Certified correlations of the spin-(½, 1) Heisenberg chain with single-ion anisotropy and a staggered field along z

Each cell n ∈ ℤ has spins aₙ and bₙ of lengths ½ and 1 (ħ = 1), and

H = Σₙ [aₙ·bₙ + bₙ·aₙ₊₁ + 0.5 [(bᶻₙ)² + aᶻₙ] − 0.5 bᶻₙ].

Bound the mean of O = aᶻₙ, averaged over n, in every ground state, and then other correlations.

Bounds, including those on probabilities, are rounded outwards (lower ones down, upper ones up). Widths and probabilities come from the printed bounds.

The spectrum of O runs from −0.5 to 0.5. A matrix-product state of bond dimension χ = 32 has energy at most U = −1.61379 per cell. A ground state of H is a trial state for H + tΣₙO, so if that operator's energy is at least L(t), then t⟨O⟩ ≥ L(t) − U.

For t = 0.25, that operator is the sum of the translates of

K = 0.6 a₂·b₂ + 0.4 a₃·b₃ + 0.4 b₁·a₂ + 0.6 b₂·a₃ + 0.09 (bᶻ₁)² + 0.32 (bᶻ₂)² + 0.09 (bᶻ₃)² + 0.375 aᶻ₂ + 0.375 aᶻ₃ + 0.045 bᶻ₁ − 0.59 bᶻ₂ + 0.045 bᶻ₃.

The lowest sectors of K begin at −1.683 for total Sᶻ = 0, −1.714 for 1 and −1.713 for 2. So ⟨O⟩ ≥ (−1.714 + 1.61379)/0.25 ≥ −0.401.

For t = −0.25, take

K = 0.6 a₂·b₂ + 0.4 a₃·b₃ + 0.4 b₁·a₂ + 0.6 b₂·a₃ + 0.1 (bᶻ₁)² + 0.3 (bᶻ₂)² + 0.1 (bᶻ₃)² + 0.125 aᶻ₂ + 0.125 aᶻ₃ − 0.5 bᶻ₂.

The lowest sectors of K begin at −1.481 for total Sᶻ = 0, −1.529 for 1 and −1.531 for 2. So ⟨O⟩ ≤ (−1.531 + 1.61379)/(−0.25) ≤ −0.331.

Averaged over translations, any state's density matrix on the consecutive sites b₁, a₂, b₂, a₃, b₃, a₄, b₄ (written b₁…b₄) has equal marginals on its first and last five spins. Minimizing the energy over all such matrices, at round values of t picked with hindsight from the optimization below, gives:

t | L(t) | ⟨O⟩
−0.2 | −1.5418 | ≤ −0.359
−0.1 | −1.5776 | ≤ −0.361
−0.05 | −1.5959 | ≤ −0.357
0.05 | −1.6331 | ≥ −0.387
0.1 | −1.6521 | ≥ −0.384
0.2 | −1.6906 | ≥ −0.385

With t optimized for each side (in places only coarsely), and shown rounded, the interval closes as follows. Each row rests on separate certificates, which are not printed. Widths are fractions of the operator's spectral range.

best cluster tried of each length, by L(0) | L(0) | best t found (lower, upper) | ⟨O⟩ | width | time
b₁a₂b₂ | −1.665 | 1.5, −0.78 | −0.435 to −0.246 | 19% | 0.06 s
a₁…b₂ | −1.643 | 0.94, −0.567 | −0.418 to −0.253 | 17% | 0.07 s
b₁…b₃ | −1.6181 | 0.33, −0.26 | −0.395 to −0.336 | 5.9% | 0.2 s
a₁…b₃ | −1.6174 | 0.30, −0.24 | −0.393 to −0.340 | 5.3% | 0.3 s
b₁…b₄ | −1.61435 | 0.10, −0.10 | −0.383 to −0.362 | 2.1% | 11 s

Without any U, b₁…b₄ allows −0.5 to 0.5; with U = −1.24999 (χ = 1), −0.5 to 0.041; with U = −1.6112 (χ = 2), −0.396 to −0.347.

The same method bounds other means. The last two columns, from the density matrix that gives L(0) and from the trial state, are uncertified.

operator | spectral range | proved on b₁…b₄ | width | at L(0) | trial state
aₙ·bₙ | 1.5 | −0.735 to −0.697 | 2.5% | −0.717 | −0.716
(bᶻₙ)² | 1 | 0.873 to 0.892 | 1.9% | 0.883 | 0.884
aᶻₙ | 1 | −0.383 to −0.362 | 2.1% | −0.373 | −0.374
bᶻₙ | 2 | 0.862 to 0.883 | 1.1% | 0.873 | 0.874
aᶻₙbᶻₙ | 1 | −0.394 to −0.373 | 2.1% | −0.383 | −0.384
aˣₙbˣₙ + aʸₙbʸₙ | 1.414 | −0.351 to −0.315 | 2.5% | −0.333 | −0.332
aᶻₙaᶻₙ₊₁ | 0.5 | 0.135 to 0.151 | 3.2% | 0.143 | 0.144
aˣₙaˣₙ₊₁ + aʸₙaʸₙ₊₁ | 1 | 0.054 to 0.067 | 1.3% | 0.061 | 0.058
bᶻₙbᶻₙ₊₁ | 2 | 0.743 to 0.779 | 1.8% | 0.761 | 0.763

These averages over n have consequences. The spins aₙ and bₙ are entangled for at least some n, as −0.697 < −0.5, the limit for separable states. The spin bₙ has z component 0 with mean probability 10.8 to 12.7%.